The first electron miniband of an InGaAs-based superlattice with three layers in 7 nm

At zero in-plane momentum, an electron's envelope u(z) has H = −(d/dz) p (d/dz) + V, with p = (38.1/m) meV nm² for a relative mass m. These model layers repeat without end:

layer | material | d (nm) | V (meV) | m
1 | In0.52Al0.48As | 2.5 | 520 | 0.075
2 | In0.53Ga0.47As | 2.5 | 0 | 0.043
3 | InP | 2 | 240 | 0.08

Enclose miniband 1 for all Bloch vectors, in meV.

All bounds are rounded outwards (lower ones down, upper ones up). Widths, gaps and percentages come from the printed bounds.

A free (Neumann) cut lets u jump, so it can only lower the levels. A hard (Dirichlet) one forces u = 0, and can only raise them. Neither leaves any dependence on the Bloch vector. Cutting all three interfaces leaves boxes with levels V + p(jπ/d)², from j = 0 if free and j = 1 if hard. Here p ≈ 508.00, 886.05, 476.25 and pπ²/d² ≈ 802.20, 1399.2, 1175.1. Rounded outwards, the free levels start 0, 240 and the hard ones 1323, 1400.

Each level is certified by a count. A layer's solution with end values u and w gives ⟨H − E⟩ = a(u² + w²) − 2buw, where q = √(|E − V|/p), a = pq cot qd and b = pq/sin qd (hyperbolic if E < V). Adding these forms gives an exact Schur complement, a cyclic matrix in which neighbouring interfaces couple by −b (the last by +b if u is antiperiodic). So the levels below E number Σ ⌊qd/π⌋, over layers with E > V, plus that matrix's negative pivots (Wittrick–Williams).

By Floquet theory the bottom of miniband 1 is the first periodic level. At E = 185.4, with p and q unrounded in the later columns:

layer | E − V | q | qd | a | b
1 | −334.6 | 0.8116 | 2.029 | 426.786 | 110.315
2 | 185.4 | 0.4574 | 1.144 | 184.518 | 445.331
3 | −54.6 | 0.3386 | 0.677 | 273.459 | 220.854

From the interface before layer 1, the diagonal is 700.245, 611.304, 457.977 and the corner entry −220.854. These rounded entries have pivots 700, 594, 0.19, of the same signs as the exact ones, so the count is 0 + 0 = 0 and the bottom is above 185.4.

The top of miniband 1 is the first antiperiodic level. At E = 215.2:

layer | E − V | q | qd | a | b
1 | −304.8 | 0.7746 | 1.936 | 410.21 | 115.90
2 | 215.2 | 0.4928 | 1.232 | 153.84 | 462.97
3 | −24.8 | 0.2282 | 0.456 | 254.43 | 230.05

From the interface before layer 1, the diagonal is 664.64, 564.05, 408.27 and the corner entry 230.05. These rounded entries have pivots 665, 544, −0.14, of the same signs as the exact ones, so the count is 0 + 1 = 1 and the top is below 215.2.

Bisecting on the same count gives the levels for each choice of cut:

cut at | bottom ≥ | top ≤ | excess over the last row's width | time
every interface | 0 | 1323 | 4350% | –
middle of layer 1 only | 180.7 | 222.4 | 40% | 46 ms on average
middle of layer 2 only | 160 | 488 | 1003% | –
middle of layer 3 only | 157 | 273 | 290% | –
no cut | 185.44 | 215.17 | – | 23 ms

The free cut in layer 1 loses about 4.7 at the bottom. Adding γu² just after it and subtracting γu² just before it changes nothing in the uncut crystal, but makes the bound 184.17 at γ = 78, 185.44 at γ = 160 and 175.09 at γ = 310 meV nm. These γ are chosen from the uncut crystal's edge state, as about half, once and twice its p(du/dz)/u ≈ 157 there.

With no cut, the bottom is also at most 185.45 and the top at least 215.16, so the width lies in [29.71, 29.73]. Miniband 2 starts in [513.50, 513.51], so the gap above lies in [298.33, 298.35].